A two-dimensional exciton moving across a magnetic field

An electron and a hole with mass ratio m_h/m_e = 1 have pseudomomentum K = 2 across a field B = 1, which puts their guiding centres K/B = 2 apart. In units with reduced mass and Coulomb coupling 1, their relative motion has H = ½p² + 0.125(x − 2)² + 0.125y² − 1/r. Enclose E, the lowest level with even parity under y → −y, in the 2D continuum.

Bounds, including intermediate ones, are rounded outwards (lower ones down, upper ones up), and each ε up to which W ≥ 0 is proved is rounded down. Gaps and percentages come from the printed numbers.

Expanded, H = H₀ − 1/r with H₀ = ½p² + 0.125r² − ½x + 0.5. Its normal modes have Ω = 0.5 along x; Ω = 0.5 along y. So its spectrum in the sector starts at E₀ = 0.5.

Dropping the harmonic terms leaves the Coulomb level n = 1/2, so E ≥ −2. Giving 0.49p² to the attraction puts its level n = 1/2 at −2/0.98. Then H₀ − 0.49p² starts at 0.5·√0.02 ≥ 0.070. Together, E ≥ −1.971. From above, the trial function e^(−λr) with n, abs(m) = 1/2, 0 has ⟨H⟩ = 0.5λ² − 2λ + 0.5 + 0.1875/λ², and λ = 2 gives E ≤ −1.453.

To prove E ≥ ε, show that H − ε has no negative eigenvalue. For a share t of the kinetic energy, write H − ε = [t(p² + λ²)/2 − 1/r] + W. The bracket is diagonal in the Sturmians, which are Coulomb functions with the common exponent λ and ⟨1/r⟩ = 1. Its entries are tλn − 1, with n = radial nodes + |m| + ½, so only the first few are negative. If W ≥ 0, then W ≥ WP(PWP)⁻¹PW for any projector P (Aronszajn), and with P on a few Sturmians that leaves a finite matrix. For one function φ, with w = ⟨s, Wφ⟩ on each Sturmian s, the determinant changes sign, so that one negative eigenvalue is lifted, if ⟨φ, Wφ⟩ + Σw²/(tλn − 1) < 0. Sturmians left out of a table have w = 0.

Take t = 0.72, λ = 2.2 and ε = −1.482. Then H₀ − 0.36p² starts at 0.5·√0.28 ≥ 0.26457. That is at least ε + tλ²/2 = 0.2604, so W ≥ 0. For the single Sturmian φ with n, abs(m) = 1/2, 0,
  Wφ = [0.308/r − 0.438 + 0.125r² − ½x]φ.
The table has each operator's element between s and φ at λ = 1. By scaling, w is their sum with the weights −0.438/2.2 ≈ −0.19909, 0.125/2.2³ ≈ 0.011739 and −0.5/2.2² ≈ −0.10331, plus 0.308 for s = φ.
s (n, abs(m)) | overlap | r² | x | w | tλn − 1 | w²/(tλn − 1)
1/2, 0 | 1/2 | 3/4 | 0 | 0.2173 | −0.208 | −0.2270
3/2, 0 | −1/2 | −9/4 | 0 | 0.07313 | 1.376 | 0.003887
3/2, 1 | 0 | 0 | 3/4 | −0.07748 | 1.376 | 0.004363
5/2, 0 | 0 | 9/4 | 0 | 0.02641 | 2.96 | 2.4e-4
5/2, 1 | 0 | 0 | −√3/4 | 0.04473 | 2.96 | 6.8e-4
7/2, 0 | 0 | −3/4 | 0 | −0.008804 | 4.544 | 1.7e-5
The last column and ⟨φ, Wφ⟩ = 0.2173 add up to −5.1e-4 < 0. That lifts the bracket's only negative entry, so E ≥ −1.482.

Now P takes all Sturmians with n ≤ N. The upper bound is Rayleigh–Ritz's in the same shells, with its own λ, and both are checked in interval arithmetic.
N | functions | λ | t | lower | upper | gap/binding | seconds, given λ
1/2 | 1 | 2.1 | 0.77 | −1.4793 | −1.453 | 0.013 | 0.01
3/2 | 3 | 1.8 | 0.96 | −1.47275 | −1.47168 | 5.4e-4 | 0.01
5/2 | 6 | 2.3 | 0.66 | −1.472638 | −1.472500 | 7.0e-5 | 0.01
9/2 | 15 | 2.3 | 0.66 | −1.4725902 | −1.4725884 | 9.1e-7 | 0.01
The binding energy obeys 1.9725884 ≤ E₀ − E ≤ 1.9725902, and relative gaps use its lower end. The earlier lower bounds fall short of the best upper one by 27% (free atom), 25% (shared kinetic energy) and 0.48% (one-function projection).

Perturbation theory from −2 adds 35/64 at first order, and −0.002426 (|m| = 0) and −21/1024 (|m| = 1) at second order. Its total, −1.47606, is below the best lower bound by 0.18% of the binding energy.

At N = 5/2 and λ = 2.3, a small t leaves more Sturmians with tλn < 1, and a large t makes W ≥ 0 fail sooner:
t | 1/(tλ) | W ≥ 0 is proved up to ε = | lower
0.07 | 6.21 | 0.297 | none found
0.2 | 2.17 | −0.082 | −1.4736
0.4 | 1.09 | −0.671 | −1.47280
0.66 | 0.659 | −1.455 | −1.472638
0.82 | 0.530 | −1.957 | −1.957

The best Ritz function's moments (uncertified), with the first trial's in brackets, are ⟨1/r⟩ ≈ 4.02 (4.00), ⟨x²⟩ ≈ 0.192 (0.188), ⟨y²⟩ ≈ 0.178 (0.188) and ⟨x⟩ ≈ 0.0724 (0). The weights of abs(m) = 0, 1 and 2 are 0.9924, 0.0075 and 8.7e-5.

Varying K/B, which leaves E₀ the same:
K/B | binding at least | at most
0.2 | 2.4503 | 2.4504
1.2 | 2.2812 | 2.2814
2 | 1.9725 | 1.9726
2.6 | 1.6404 | 1.6405

The sector's lowest level of H + gx is concave in g, and its slope is the mean ⟨x⟩. So the chords between lower bounds at ±g and E ≤ −1.4725884 enclose that mean.
g | lower at g | lower at −g | mean ≥ | ≤
0.1 | −1.4661688 | −1.4806999 | 0.064 | 0.082
0.01 | −1.4718749 | −1.4733223 | 0.0713 | 0.0734
0.002 | −1.4724458 | −1.4727353 | 0.0713 | 0.0735
The exciton's velocity is dE/dK = 0.25·(2 − ⟨x⟩), so 0.48165 ≤ dE/dK ≤ 0.48218, against 0.5 without the field.